Nine impenetrable particles of unequal masses

Point particles of masses 1, 1, 1, 4, 1, 1, 1, 1 and 4 keep that order in a hard box of length 1. H = −Σ(1/mᵢ)∂ᵢ², and ψ vanishes at every contact, so this is a billiard in a 9-simplex. Bound its ground energy E, in units of π².

Bounds are rounded outwards (lower ones down, upper ones up). Percentages come from the printed bounds.

Equal masses m are free fermions with E = 285/m, and adding mass lowers E, so 285/4 ≤ E ≤ 285.

Let s₀, …, s₉ be the gaps. Their product φ is positive, and its local energy Hφ/φ, whose minimum is a lower bound (Barta), is 2/(s₀s₁) + 2/(s₁s₂) + 2/(s₂s₃) + 1/(2s₃s₄) + 2/(s₄s₅) + 2/(s₅s₆) + 2/(s₆s₇) + 2/(s₇s₈) + 1/(2s₈s₉). Apply AM–GM with the weights (8, 5, 7, 2, 7, 6, 6, 6, 4)/51. The resulting monomial is least at s = (8, 13, 12, 9, 9, 13, 12, 12, 10, 4)/102, so π²E ≥ 8×51³/(4⁴·5⁵·6¹⁸·7¹⁴·8¹⁸·9¹⁸·10¹⁰·12³⁶·13²⁶·16⁴)^(1/51), or E ≥ 135.9.

Dropping the kinetic energy of every (k + 1)-th particle turns it into a wall that may stand anywhere. A block between walls costs e/length², and by Hölder the blocks together cost at least (Σ∛e)³. Unequal blocks are triangles and tetrahedra, certified by finite elements. Their e and all cube roots are rounded down.

k | frozen particles | blocks' masses and e | cost
1 | 1, 3, 5, 7, 9 | (1) 1; (4) 1/4; (1) 1; (1) 1 | (1 + 0.629 + 1 + 1)³ ≥ 47.79
1 | 2, 4, 6, 8 | (1) 1; (1) 1; (1) 1; (1) 1; (4) 1/4 | (1 + 1 + 1 + 1 + 0.629)³ ≥ 99.18
2 | 1, 4, 7 | (1, 1) 5; (1, 1) 5; (1, 4) 2.812 | (1.709 + 1.709 + 1.411)³ ≥ 112.6
2 | 2, 5, 8 | (1) 1; (1, 4) 2.812; (1, 1) 5; (4) 1/4 | (1 + 1.411 + 1.709 + 0.629)³ ≥ 107.1
2 | 3, 6, 9 | (1, 1) 5; (4, 1) 2.812; (1, 1) 5 | (1.709 + 1.411 + 1.709)³ ≥ 112.6
3 | 1, 5, 9 | (1, 1, 4) 9.474; (1, 1, 1) 14 | (2.115 + 2.410)³ ≥ 92.65
3 | 2, 6 | (1) 1; (1, 4, 1) 10.34; (1, 1, 4) 9.474 | (1 + 2.178 + 2.115)³ ≥ 148.2
3 | 3, 7 | (1, 1) 5; (4, 1, 1) 9.474; (1, 4) 2.812 | (1.709 + 2.115 + 1.411)³ ≥ 143.4
3 | 4, 8 | (1, 1, 1) 14; (1, 1, 1) 14; (4) 1/4 | (2.410 + 2.410 + 0.629)³ ≥ 161.7

Each particle moves in k of its k + 1 rows, so E ≥ 47.79 + 99.18 ≥ 146.9, E ≥ (112.6 + 107.1 + 112.6)/2 ≥ 166.1 and E ≥ (92.65 + 148.2 + 143.4 + 161.7)/3 ≥ 181.9. From above, try Πsᵃ, with a power a for each gap.

gap | adjacent Σ1/m | a | Σ(1/m)/(2a − 1) | mean s
s₀ | 1 | 5/4 | 2/3 | 3.5/41 = 0.085
s₁ | 1 + 1 = 2 | 7/4 | 4/5 | 4.5/41 = 0.110
s₂ | 1 + 1 = 2 | 7/4 | 4/5 | 4.5/41 = 0.110
s₃ | 1 + 1/4 = 5/4 | 3/2 | 5/8 | 4/41 = 0.098
s₄ | 1/4 + 1 = 5/4 | 3/2 | 5/8 | 4/41 = 0.098
s₅ | 1 + 1 = 2 | 7/4 | 4/5 | 4.5/41 = 0.110
s₆ | 1 + 1 = 2 | 7/4 | 4/5 | 4.5/41 = 0.110
s₇ | 1 + 1 = 2 | 7/4 | 4/5 | 4.5/41 = 0.110
s₈ | 1 + 1/4 = 5/4 | 3/2 | 5/8 | 4/41 = 0.098
s₉ | 1/4 | 1 | 1/4 | 3/41 = 0.073

With Σ(2a + 1) = 41 and the fourth column's sum, Dirichlet's integral gives π²E ≤ 40×39×(163/24)/4. A polynomial factor improves on it:

degree | terms | E ≤ | excess over 181.9 | time
0 | 1 | 268.4 | 48% | 8 ms
1 | 10 | 264.5 | 45% | 8 ms
2 | 55 | 246.7 | 36% | 20 ms
3 | 220 | 241.2 | 33% | 0.1 s

So 181.9 ≤ E ≤ 241.2, where the lower bound is that of k = 3. The last trial state has the mean gaps (0.088, 0.113, 0.113, 0.096, 0.096, 0.113, 0.113, 0.113, 0.096, 0.059).